Temple and Schur bounds for Ni₄Mn as an open chain of 5

Sites 1, 2, 3, 5 are Ni²⁺ (s = 1); site 4 is Mn²⁺ (s = 5/2). H = Σ J Sᵢ·Sⱼ over 4 bonds (model values, cm⁻¹):
J = 16 on 4–5
J = 12 on 3–4
J = −10 on 1–2
J = −8 on 2–3
Bound E(S), the lowest energy of total spin S, and find the ground state's spin.

Bounds are rounded outwards (lower ones down, upper ones up), and the squared elements w and the terms of Schur's sum are rounded up. Errors and differences come from the printed numbers.

With S(…) summing spins, H is H₀ = −10 S₁·S₂ + 12 S(3,5)·S₄ plus V = −8 S₂·S₃ + 4 S₄·S₅. If S(1,2), S(3,5) and S(3,4,5) have spins a, b and c, H₀ has Kambe's levels ε = −5 a(a+1) − 6 b(b+1) + 6 c(c+1) − 32.5. Piece by piece,
  −8 S₂·S₃ ≥ −8×1×1 = −8
  4 S₄·S₅ ≥ −4×1×(5/2 + 1) = −14
So V ≥ −8 − 14 = −22.

By Weyl, a sector's nth level is at least its nth ε − 22; ρ is this bound for n = 2. Its first Kambe state has ⟨H⟩ = η ≥ E, where each bond of V adds J × projection factors × the dot product of the groups it joins. V's squared elements w to other states follow from 6j symbols, and only nonzero ones are listed. Temple gives E ≥ η − Σw/(ρ − η) if η < ρ. The Schur complement gives E ≥ L if L < ρ and Σ w/(ε − 22 − L) ≤ η − L.

S = 3/2, 16 multiplets: (a, b, c) = (2, 2, 1/2) at ε = −94, (2, 2, 3/2) at −76, (1, 2, 1/2) at −74, (1, 2, 3/2) at −56, …
  η = −94 − 8×(1/2)×(−2/3)×(−3/2) + 4×(1/2)×(−7) = −112, and ρ = −98.
  To (2, 2, 3/2) at −76: w = 8²×7/16 = 28
  To (1, 2, 1/2) at −74: w = 8²×5/36 < 8.889
  To (1, 2, 3/2) at −56: w = 8²×7/144 < 3.112
  To (2, 1, 3/2) at −52: w = 8²×3/16 = 12
  To (1, 1, 3/2) at −32: w = 8²×1/48 < 1.334
  Temple: E ≥ −112 − 53.335/14 ≥ −115.81.
  Schur: L = −114.58 works, as 28/16.58 + 8.889/18.58 + 3.112/36.58 + 12/40.58 + 1.334/60.58 ≤ 1.689 + 0.479 + 0.086 + 0.296 + 0.023 = 2.573 ≤ 2.58.

S = 5/2, 19 multiplets: (a, b, c) = (2, 2, 1/2) at ε = −94, (2, 2, 3/2) at −76, (1, 2, 3/2) at −56, (2, 1, 3/2) at −52, …
  η = −94 − 8×(1/2)×(−2/3) + 4×(1/2)×(−7) = −316/3, between −105.334 and −105.333, and ρ = −98.
  To (2, 2, 3/2) at −76: w = 8²×49/72 < 43.56
  To (1, 2, 3/2) at −56: w = 8²×7/24 < 18.67
  To (2, 1, 3/2) at −52: w = 8²×7/24 < 18.67
  To (1, 1, 3/2) at −32: w = 8²×1/8 = 8
  Temple: E ≥ −105.334 − 88.9/7.333 ≥ −117.46, worse than Weyl's −116.
  Schur: L = −110.16 works, as 43.56/12.16 + 18.67/32.16 + 18.67/36.16 + 8/56.16 ≤ 3.583 + 0.581 + 0.517 + 0.143 = 4.824 ≤ 4.826.

Diagonalization certifies −113.53538 ≤ E(3/2) ≤ −113.53537. Errors from that upper end, relative to η − E ≈ −112 + 113.53537 = 1.53537, with Schur and Ritz keeping the lowest Kambe states exactly:
  Weyl: ≥ −116 (161%)
  Temple: ≥ −115.81 (148%)
  1 state: ≥ −114.58 (68%), ≤ −112 (100%)
  2 states: ≥ −113.74 (13%), ≤ −113.04 (32%)
  3 states: ≥ −113.65 (7.5%), ≤ −113.22 (21%)
  5 states: ≥ −113.5437 (0.54%), ≤ −113.508 (1.8%)
  9 states: ≥ −113.53620 (0.054%), ≤ −113.5324 (0.19%)
  15 states: ≥ −113.53538 (<0.01%), ≤ −113.53537 (<0.01%)
Second-order perturbation theory, −112 − 28/18 − 8.889/20 − 3.112/38 − 12/42 − 1.334/62 ≈ −114.39, is too low by 56% of η − E.

For other spins Weyl gives E(1/2) ≥ −98 from (2, 2, 3/2), E(7/2) ≥ −98 from (2, 2, 3/2), E(9/2) ≥ −68 from (2, 2, 5/2), and no less for the rest. So S = 3/2 is lowest, by between −110.16 + 113.53537 = 3.37537 and −105.333 + 113.53538 = 8.20238 cm⁻¹.